Moment hierarchy for the spin-5/2 Heisenberg model on a four-coordinated cubic net, J = (−1, 0.5)

Spins 5/2 sit on an infinite four-coordinated cubic net. Its 3D cell has twelve sites (A1 to A12), and A11(1,0,0) is A11 shifted by (1,0,0) cells. Each cell's 24 bonds form two symmetry classes:
class 1, J₁ = −1: A1–A3, A1–A4, A2–A6, A2–A7, A3–A4, A5–A8, A5–A9, A6–A7, A8–A9, A10–A11(1,0,0), A10–A12(1,0,0), A11–A12 (making triangles)
class 2, J₂ = 0.5: A1–A2, A1–A5, A2–A11, A3–A7(1,0,1), A3–A10, A4–A9(0,−1,1), A4–A12(0,−1,0), A5–A11, A6–A9(0,−1,0), A6–A12(0,−1,−1), A7–A8(−1,0,0), A8–A10(0,0,−1) (making squares)
H = Σ J Sᵢ·Sⱼ counts each bond once, with ħ = 1. Bound the ground-state energy per site, e.

Bounds and proved ranges are rounded outwards (lower ends down, upper ends up), and a tiny safety margin can shift even round values. Gaps and percentages come from the printed numbers.

Let c₁, c₂ be the means of ⟨S·S⟩ over each class. Then e = −c₁ + 0.5 c₂. Adding angular momenta shows −c₁ ≥ −25/4 on a bond and 2c₂ ≥ −15 on a two-arm star (A1, A2, A5). Multiplying by 1 and 0.25 and summing gives e ≥ −10.0000.

Any state bounds e from above. These repeat a unit along the given cell vectors, perhaps with commuting or disjoint gates on top, so that interval arithmetic can evaluate them on the infinite lattice.
optimized unit | repeated by | e ≤
24 unentangled spins | (1,1,0) (1,0,1) (0,1,1) | −9.375 + 10⁻⁶
24 spins with 48 commuting gates exp(−iθSᶻSᶻ), one a bond, in local axes | (1,1,0) (1,0,1) (0,1,1) | −9.4821
four 6-site clusters | (1,1,0) (1,0,1) (0,1,1) | −9.3968
four 6-site clusters joined by twelve 2-site gates | (1,1,0) (1,0,1) (0,1,1) | −9.4519

The matrix ⟨P†Q⟩ over any list of operators is positive semidefinite in every state. A ground state averaged over symmetries keeps its energy, so entries can be equated under translations and 24 point operations, and many vanish or coincide by spin symmetries and time reversal. Optimizing over the remaining entries, or moments, is a semidefinite program, whose dual certificate is verified in interval arithmetic. The list is centred on A1, with 1 included, and reach is the sum of an operator's sites' distances from the centre, in bonds. For example, with A1, A3, A2 as sites 0 to 2, the matrix's real part, summed over components, includes
P \ Q | S₀ | S₁ | S₂ | iS₀×S₁ | iS₀×S₂
S₀ | 35/4 | c₁ | c₂ | −c₁ | −c₂
S₁ | c₁ | 35/4 | ⟨S₁·S₂⟩ | c₁ | 0
S₂ | c₂ | ⟨S₁·S₂⟩ | 35/4 | 0 | c₂
iS₀×S₁ | −c₁ | c₁ | 0 | 1225/16 − c₁ − ⟨(S₀·S₁)²⟩ | (35/4)⟨S₁·S₂⟩ − Re⟨(S₀·S₁)(S₀·S₂)⟩
iS₀×S₂ | −c₂ | 0 | c₂ | (35/4)⟨S₁·S₂⟩ − Re⟨(S₀·S₁)(S₀·S₂)⟩ | 1225/16 − c₂ − ⟨(S₀·S₂)²⟩

rung | operators added (how many) | moments | e ≥ | relative gap to −9.4821 | uncertified c₁, c₂ | seconds
1 | Sᵢ to reach 1 (5) | 5 | −13.1251 | 38% | 8.75, −8.75 | <0.1
2 | Sᵢ to reach 4 (76) | 179 | −13.1251 | 38% | 8.75, −8.75 | <0.1
3 | Sᵢ·Sⱼ on bonds to reach 4 (17) | 219 | −13.1251 | 38% | 8.75, −8.75 | 0.1
4 | Sᵢ×Sⱼ on bonds to reach 6 (44) | 520 | −9.5987 | 1.2% | 6.20, −6.80 | 0.4
5 | rank-2 SᵢSⱼ on bonds to reach 4 (17) | 520 | −9.5985 | 1.2% | 6.20, −6.80 | 0.5
6 | products of spins two steps apart to reach 2 (42) | 932 | −9.5450 | 0.66% | 6.18, −6.73 | 1
7 | three-spin products to reach 2 (24) | 1387 | −9.5398 | 0.61% | 6.18, −6.72 | 2
8 | Sᵢ to reach 5 (147); Sᵢ×Sⱼ on bonds to reach 8 (109); products of spins two steps apart to reach 3 (54); three-spin products to reach 4 (84) | 4473 | −9.5288 | 0.49% | 6.18, −6.70 | 39
Rank 2 is the symmetric traceless part of the tensor product, and pairs two steps apart get all three products. Three-spin products live on connected triples, as Sᵢ(Sⱼ·Sₖ) and Sᵢ·(Sⱼ×Sₖ). The levels of a bond require −c₁ ≥ −6.25, but rungs 1, 2 and 3 have −8.75, −8.75 and −8.75. Rung 4 has −6.20.

Starting from rung 7's −9.5398, each group of operators is either dropped or extended by one shell, and the extensions' gains were used to choose rung 8:
operators | e ≥ if dropped | next reach (how many) | moments | e ≥ if extended
Sᵢ | −9.5988 | 5 (147) | 2128 | −9.5345
Sᵢ·Sⱼ on bonds | −9.5439 | 5 (39) | 1570 | −9.5397
Sᵢ×Sⱼ on bonds | −9.6065 | 7 (92) | 2214 | −9.5355
rank-2 SᵢSⱼ on bonds | −9.5398 | 5 (39) | 1570 | −9.5398
products of spins two steps apart | −9.5581 | 3 (54) | 1483 | −9.5395
three-spin products | −9.5450 | 3 (64) | 1925 | −9.5376
Dropping Sᵢ×Sⱼ on bonds costs most, 0.0667 or 116% of that rung's gap. Of the extensions that were run, that of Sᵢ gains most, 0.0053 or 9.2% of that rung's gap.

Rung 8 raises the −10.0000 worked out above to −9.5288, with a separate certificate that isn't printed. So −9.5288 ≤ e ≤ −9.4821, which is 0.1071 to 0.1538 below the unentangled state's −9.375. Quantum Monte Carlo on 768 sites at temperature 1/20 gives an uncertified −9.5153 ± 0.0030. Minimizing and maximizing a mean under rung 7 and e ≤ −9.4821 bounds it too.
symmetry-averaged mean | rung 8, uncertified | best trial state | proved range
c₁ | 6.179 | 6.177 | 6.025 to 6.247
c₂ | −6.699 | −6.610 | −6.913 to −6.471
S·S on A1–A11 (2 steps) | 6.226 | not run | ≥ 5.898
S·S on A1–A6 (2 steps) | −6.272 | not run | −6.481 to −6.007
S·S on A1–A12 (3 steps) | 6.130 | not run | 5.720 to 6.244
S·S on A1–A7(1,0,0) (3 steps) | 6.156 | not run | ≥ 5.581
S·S on A1–A7(0,0,1) (4 steps) | 6.115 | not run | not run

At other values of J₂, rung 7 and a state with commuting gates, its repeating unit and angles chosen afresh for each row, give these bounds, beside the rung's uncertified means:
J₂ | e ≥ | e ≤ | relative gap | c₁ | c₂ | S·S on A1–A11
−0.1 | −6.8751 | −6.8749 | 0.0029% | 6.25 | 6.25 | 6.25
0.1 | −6.8937 | −6.8807 | 0.19% | 6.25 | −6.48 | 6.22
0.3 | −8.2051 | −8.1691 | 0.44% | 6.22 | −6.62 | 6.23
0.7 | −10.8913 | −10.8112 | 0.74% | 6.14 | −6.79 | 6.23
0.9 | −12.2558 | −12.1514 | 0.86% | 6.09 | −6.85 | 6.23
1.3 | −15.0139 | −14.8536 | 1.1% | 6.00 | −6.94 | 6.24